One electron on the bare nuclei of C₂H₅PS (SMILES C=C(P)S)

The 9 nuclei of C₂H₅PS are fixed by this idealized Z-matrix, in bohr and degrees:
C1
C2 C1 2.5
P3 C2 3.45 C1 121
S4 C2 3.25 C1 122 P3 180
H5 C1 2.05 C2 121 P3 180
H6 C1 2.05 C2 122 P3 0
H7 P3 2.65 C2 98 C1 135
H8 P3 2.65 C2 99 C1 40
H9 S4 2.55 C2 98 C1 175
One nonrelativistic electron in ℝ³ has H = −½Δ − Σ Zᵢ/rᵢ in atomic units. We enclose the deepest levels of this ion, C₂H₅PS⁴⁷⁺.

Bounds are rounded outwards (lower ones down, upper ones up). Percentages come from the printed numbers.

Near a nucleus Z, the other 8 attract by Φ + U₁ + U₂ + …, where the multipole Uₗ has the angular mean square (Mₗrˡ)²/(2l+1), so M₁ is the field. Its 1s level should be near e = −Z²/2 − Φ. Distances are shown rounded, but all sums use them unrounded.
P3: Φ = 6/5.20 + 6/3.45 + 16/5.71 + 1/7.12 + 1/5.50 + 2×1/2.65 + 1/5.21 ≈ 6.962, so e ≈ −119.462. The fields, 0.50 from C2, 0.49 from S4, 0.22 from C1, 0.14 from H7 and 4 more, combine to M₁ = 1.17; M₂ = 0.193 and M₃ = 0.067.
S4: Φ = 6/5.04 + 6/3.25 + 15/5.71 + 1/5.37 + 1/6.96 + 1/5.71 + 1/7.44 + 1/2.55 ≈ 6.693, so e ≈ −134.693. The fields, 0.57 from C2, 0.46 from P3, 0.24 from C1, 0.15 from H9 and 4 more, combine to M₁ = 1.26; M₂ = 0.247 and M₃ = 0.070.

Cutting space into disjoint balls and their exterior, with Neumann conditions, lowers every level. For a nucleus alone in a ball of radius d, the slopes of hydrogen's regular s and p solutions at Zd give floors, in units of Z²: S (d = 0.9) has its first two levels above −0.501×256 and −0.127×256; P (d = 1) has its first two levels above −0.501×225 and −0.126×225; C (d = 0.7) has no level under −0.522×36; H (d = 0.6) has no level under −2.557. In S4's ball the others attract by at most Σ Z/(distance − 0.9) ≈ 6/4.14 + 6/2.35 + 15/4.81 + 1/4.47 + 1/6.06 + 1/4.81 + 1/6.54 + 1/1.65, which rounds up to 8.5. The exterior's potential is harmonic, so it is lowest on some ball's surface. For each ball, here are that attraction, the floors under its first two levels, and the floor under the potential on its surface.
ball | others | first | second | surface
C1 | 12.4 | −31.2 | – | −21.0
C2 | 16.5 | −35.3 | – | −25.1
P3 | 9.2 | −122.0 | −37.6 | −24.2
S4 | 8.5 | −136.8 | −41.1 | −26.3
H9 (the worst H) | 14.7 | −17.3 | – | −16.4
So at most 2 levels lie under ρ = −41.1, set by S4's second level, and the ground energy is at least −136.8, against −1152 for the united atom. The balls tried give no ρ a full hartree above the 1s levels of C, so those aren't enclosed.

With that count, Temple's lower bound lies about σ²/(−41.1 − e) under the energy of a trial function with variance σ². A plain 1s has σ² ≈ M₁²/Z² + 9M₂²/2Z⁴ + 45M₃²/Z⁶. The factor 1 + Σ Uₗ(1/(lZ²) + r/((l+1)Z)), over l ≤ L, cancels those multipoles and gains about 9M₁²/4Z⁴ + 15M₂²/2Z⁶ + 525M₃²/8Z⁸.
P3: σ² ≈ 1.17²/225 + 0.193²/11250 + 0.067²/253125 ≈ 0.0061, and with every remainder bounded it is at most 0.0062, costing 0.0062/78.4 = 7.9×10⁻⁵. Polarizing gains 6.1×10⁻⁵ + 2.5×10⁻⁸ + 1.1×10⁻¹⁰, and leaves σ² ≤ 3.8×10⁻⁶, 4.7×10⁻⁸, 2.8×10⁻⁸ for L = 1, 2, 3.
S4: σ² ≈ 1.26²/256 + 0.247²/14564 + 0.070²/372827 ≈ 0.0062, and with every remainder bounded it is at most 0.0063, costing 0.0063/93.6 = 6.7×10⁻⁵. Polarizing gains 5.5×10⁻⁵ + 2.7×10⁻⁸ + 7.5×10⁻¹¹, and leaves σ² ≤ 4.6×10⁻⁶, 3.6×10⁻⁸, 2.2×10⁻⁸ for L = 1, 2, 3.

Lehmann's method treats the 2 functions together: if (H−λ)(H−ρ) is negative on the span of m of them, m levels lie between λ and ρ. Terms between sites are bounded by Cauchy–Schwarz. This and Ritz's upper bounds take 0.2 s of interval arithmetic. The table has each level's enclosure without polarization, its widths before rounding as L grows, and the best enclosure.
level | near | L=0 | widths at L=1, 2, 3 | best | width/Φ
1 | S4 | [−134.693215, −134.693148] | 5×10⁻⁸, 4×10⁻¹⁰, 2×10⁻¹⁰ | [−134.693202790, −134.693202789] | 1×10⁻⁸%
2 | P3 | [−119.462556, −119.462476] | 5×10⁻⁸, 6×10⁻¹⁰, 3×10⁻¹⁰ | [−119.462537819, −119.462537818] | 1×10⁻⁸%

To more digits P3's e is in [−119.4624766, −119.4624765], so level 2 lies between 6.12×10⁻⁵ and 6.14×10⁻⁵ below it. The balls' −136.8 was 1.6% too low.